A waveguide of width 4 with one bulge

x | 0 | 3 | 5 | 6 | 12 | 14 | 15 | 19 | 22
ceiling | 4 | 2 | 2 | 4 | 3 | 3 | 2 | 1 | −3
floor | 0 | −1 | −2 | −1 | −2 | −3 | −5 | −6 | −7

Two hard walls run straight between these heights, and level beyond them. Bound the eigenvalues λₙ of −∇² below the continuum.

Bounds are rounded outwards (lower ones down, upper ones up), and all levels with the potential V are rounded down. Gaps and percentages come from the printed numbers, and those over 300% keep two significant digits.

The continuum's edge is π²/16 = 0.6168503. A cross-section of width w costs at least V = π²/w², so the lowest level of −f″ + Vf is a lower bound. Trial states f(x) times the local transverse ground state instead see W = V + (π²(a² + ab + b²)/3 + (a − b)²/4)/w², where a and b are the floor's and ceiling's slopes. So every level of −f″ + Wf is an upper bound (Born–Huang).

x | w | a, b | Ww²
0 to 3 | 4 to 3 | −1/3, −2/3 | 34π²/27 + 1/36 = 12.46
3 to 5 | 3 to 4 | −1/2, 0 | 13π²/12 + 1/16 = 10.75
5 to 6 | 4 to 5 | 1, 2 | 10π²/3 + 1/4 = 33.15
6 to 12 | 5 | −1/6, −1/6 | 37π²/36 = 10.14
12 to 14 | 5 to 6 | −1/2, 0 | 13π²/12 + 1/16 = 10.75
14 to 15 | 6 to 7 | −2, −1 | 10π²/3 + 1/4 = 33.15
15 to 19 | 7 | −1/4, −1/4 | 17π²/16 = 10.49
19 to 22 | 7 to 4 | −1/3, −4/3 | 16π²/9 + 1/4 = 17.80

At the energy edge − κ², the solution that decays on the left starts with f′/f = κ. By Sturm, a level lies lower exactly if f has a node or ends with f′/f < −κ. In unit steps, integrate with each step's least V at κ = 0.59, and with its largest W at κ = 0.47. The integration carries unrounded values.

to x | w there | least V | f′/f | largest W | f′/f
1 | 11/3 | 0.617 | 0.590 | 0.926 | 0.659
2 | 10/3 | 0.734 | 0.657 | 1.121 | 0.813
3 | 3 | 0.888 | 0.758 | 1.384 | 0.967
4 | 7/2 | 0.806 | 0.739 | 1.195 | 0.906
5 | 4 | 0.617 | 0.632 | 0.878 | 0.742
6 | 5 | 0.395 | 0.469 | 2.072 | 1.243
7 | 5 | 0.395 | 0.407 | 0.406 | 0.559
8 | 5 | 0.395 | 0.380 | 0.406 | 0.365
9 | 5 | 0.395 | 0.367 | 0.406 | 0.275
10 | 5 | 0.395 | 0.361 | 0.406 | 0.224
11 | 5 | 0.395 | 0.358 | 0.406 | 0.191
12 | 5 | 0.395 | 0.356 | 0.406 | 0.169
13 | 11/2 | 0.326 | 0.306 | 0.430 | 0.173
14 | 6 | 0.274 | 0.238 | 0.356 | 0.113
15 | 7 | 0.201 | 0.136 | 0.921 | 0.512
16 | 7 | 0.201 | 0.059 | 0.214 | 0.206
17 | 7 | 0.201 | −0.009 | 0.214 | 0.010
18 | 7 | 0.201 | −0.079 | 0.214 | −0.182
19 | 7 | 0.201 | −0.161 | 0.214 | −0.466
20 | 6 | 0.201 | −0.275 | 0.494 | −0.676
21 | 5 | 0.274 | −0.371 | 0.712 | −1.007
22 | 4 | 0.395 | −0.388 | 1.112 | −2.356

The first ends above −0.59 with no node, so no level is below 0.2687. The second ends below −0.47, so λ₁ ≤ 0.3960. These and finer steps give these levels, where with V only the first is a bound:

step | levels with V | with W
1 | 0.2716, 0.4233, 0.5210 | 0.3940, 0.5101
1/4 | 0.2805, 0.4366, 0.5379 | 0.3760, 0.5011
1/32 | 0.2834, 0.4405, 0.5434 | 0.3715, 0.4984

Cutting off a lead 1.5 widths down with a Robin wall of coefficient κ leaves a tail that costs at least its threshold minus κ². So λₙ is at least the smaller of that and the cut region's n-th level, which finite elements bound by Lehmann–Goerisch. The same functions, with tails that decay at the rate κ, give upper bounds. Binding is the edge minus the upper bound.

n | κ | lower | upper | binding/edge | gap/binding
1 | 0.514 | 0.352537 | 0.352539 | 42.8% | 0.00076%
2 | 0.3783 | 0.473686 | 0.473688 | 23.2% | 0.0014%
3 | 0.1086 | 0.605031 | 0.605043 | 1.91% | 0.10%

Neumann cuts at x = 0 and 22 leave level 4 at or above 0.7307, so exactly three levels lie below the edge. Of the binding energies of the first three, in steps of 1/32, V gives 126%, 123% and 620%, and W gives 93%, 83% and nothing.